Cutting an acyclic C₁₁H₁₃ anion into fragments: lower bounds in the Hubbard model

The neutral parent is C₁₁H₁₃, with the SMILES [CH2]C(=C)C=C(C=C)C=CC=C. Its 11 carbons, numbered in that order, have one π orbital each, and the 10 bonds are 1–2–3, 4–5–6–7, 8–9–10–11, 2–4 and 5–8. The Hamiltonian is H = −t Σ hᵢⱼ + U Σ nᵢ↑nᵢ↓, where hᵢⱼ = Σσ (c†ᵢσ cⱼσ + h.c.) hops along a bond. Here t = 1 and U = 8, so energies are in units of t.

We bound E₀, the lowest energy of this finite lattice model with 12 π electrons, using interacting pieces of at most five atoms.

Bounds are rounded outwards (lower ones down, upper ones up). Gaps and percentages come from the printed numbers.

From above, the best determinant found, with Sᶻ = 1, gives 4.504 and a Lanczos vector of spin 1 over 213,444 determinants gives E₀ ≤ 3.134, with a hopping energy of −7.29. For a lower bound, put xᵢ = nᵢ − 1 and qᵢ = xᵢ²/2. Since Σxᵢ = 1, the on-site terms equal 8Σqᵢ + 4, and any multiple μ(Σxᵢ − 1) can be subtracted. If H is cut into pieces, E₀ is at least the sum of their lowest eigenvalues, each taken over all electron numbers N and spins S (Anderson's bound).

Start with the bonds. Each term is shared equally among those of the 10 pieces that contain it. Here μ = 3.6, which leaves a constant of 7.6. Like pieces share a row.

piece | how many | N, S | energy ≥
−h₁₂ + 8q₁ + (8/3)q₂ − 3.6x₁ − 1.2x₂ | 2 | 2, 0 | −0.775
−h₂₄ + (8/3)q₂ + 4q₄ − 1.2x₂ − 1.8x₄ | 4 | 2, 0 | −0.953
−h₆₇ + 4q₆ + 8q₇ − 1.8x₆ − 3.6x₇ | 2 | 3, 1/2 | −0.705
−h₈₉ + 4(q₈ + q₉) − 1.8(x₈ + x₉) | 2 | 2, 0 | −0.829

So E₀ ≥ 7.6 − 2×0.775 − 4×0.953 − 2×0.705 − 2×0.829 = −0.830. The pieces' ground states disagree: ⟨q₁₀⟩ is 0.073 in {9, 10} but 0.275 in {10, 11} (the symmetry-averaged trial state has 0.059). Moving a little of a term to the piece where it contributes the higher energy raises the sum.

The next table tunes the shares, then adds a free-electron piece that spans the whole graph (its minimum is −Σ|one-electron levels|), and then lets overlapping pieces trade terms Sᵢ·Sⱼ, xᵢxⱼ and longer hops that cancel in the sum. Each entry has its own tuned μ. A piece that lies inside a larger one is dropped.

pieces | how many | atoms in each | equal | tuned | free piece | trades | gap/hopping energy | seconds
bonds | 10 | 2 | −0.776 | −0.715 | −0.258 | −0.258 | 47% | 2.1
stars (an atom and its neighbours) | 7 | 3–4 | 1.954 | 2.477 | 2.477 | 2.486 | 8.9% | 3.6
connected triples | 11 | 3 | 1.489 | 1.979 | 1.979 | 1.984 | 16% | 3.7
connected sets of four | 12 | 4 | 1.681 | 2.671 | 2.671 | 2.726 | 5.6% | 9.4
bonds with all their neighbours | 6 | 4–5 | 1.988 | 2.838 | 2.838 | 2.885 | 3.4% | 10

For the bonds with all their neighbours, the three steps remove 74%, 0% and 4% of the equal shares' gap.

Here is a whole certificate on the bonds with all their neighbours, with the shares from the column “tuned” rounded. Here μ = 2.65, which leaves a constant of 6.65. Two pieces are left with no terms. A piece's slack is its mean in the trial state less its bound.

piece | copies | N, S | energy ≥ | slack
−(h₁₂ + h₂₃ + h₂₄) − 0.3h₄₅ + 8(q₁ + q₂ + q₃) + 5.35q₄ + 0.85q₅ − 2.65(x₁ + x₂ + x₃) − 1.85x₄ − 0.25x₅ | 1 | 5, 1/2 | −1.137 | 0.063
−0.4h₄₅ − 0.8h₅₆ − 0.45h₅₈ − h₆₇ + 1.6(q₄ + q₈) + 4.35q₅ + 7.5q₆ + 8q₇ − 0.45x₄ − 1.45x₅ − 2.55x₆ − 2.65x₇ − 0.4x₈ | 1 | 5, 1/2 | −1.040 | 0.096
−0.3h₄₅ − 0.2h₅₆ − 0.55h₅₈ − 0.35h₈₉ + 1.05q₄ + 2.8q₅ + 0.5q₆ + 3.55q₈ + 1.5q₉ − 0.35x₄ − 0.95x₅ − 0.1x₆ − 1.1x₈ − 0.45x₉ | 1 | 6, 0 | −0.619 | 0.105
−0.65h₈₉ − (h₉,₁₀ + h₁₀,₁₁) + 2.85q₈ + 6.5q₉ + 8(q₁₀ + q₁₁) − 1.15x₈ − 2.2x₉ − 2.65(x₁₀ + x₁₁) | 1 | 4, 0 | −1.038 | 0.055

So E₀ ≥ 6.65 − 1.137 − 1.040 − 0.619 − 1.038 = 2.816. The slacks add up to 0.319, which is this certificate's gap up to rounding, and 33% of that lies in the piece on {4, 5, 6, 8, 9}. The best entry in the table of all the cuts gives 2.885 ≤ E₀ ≤ 3.134.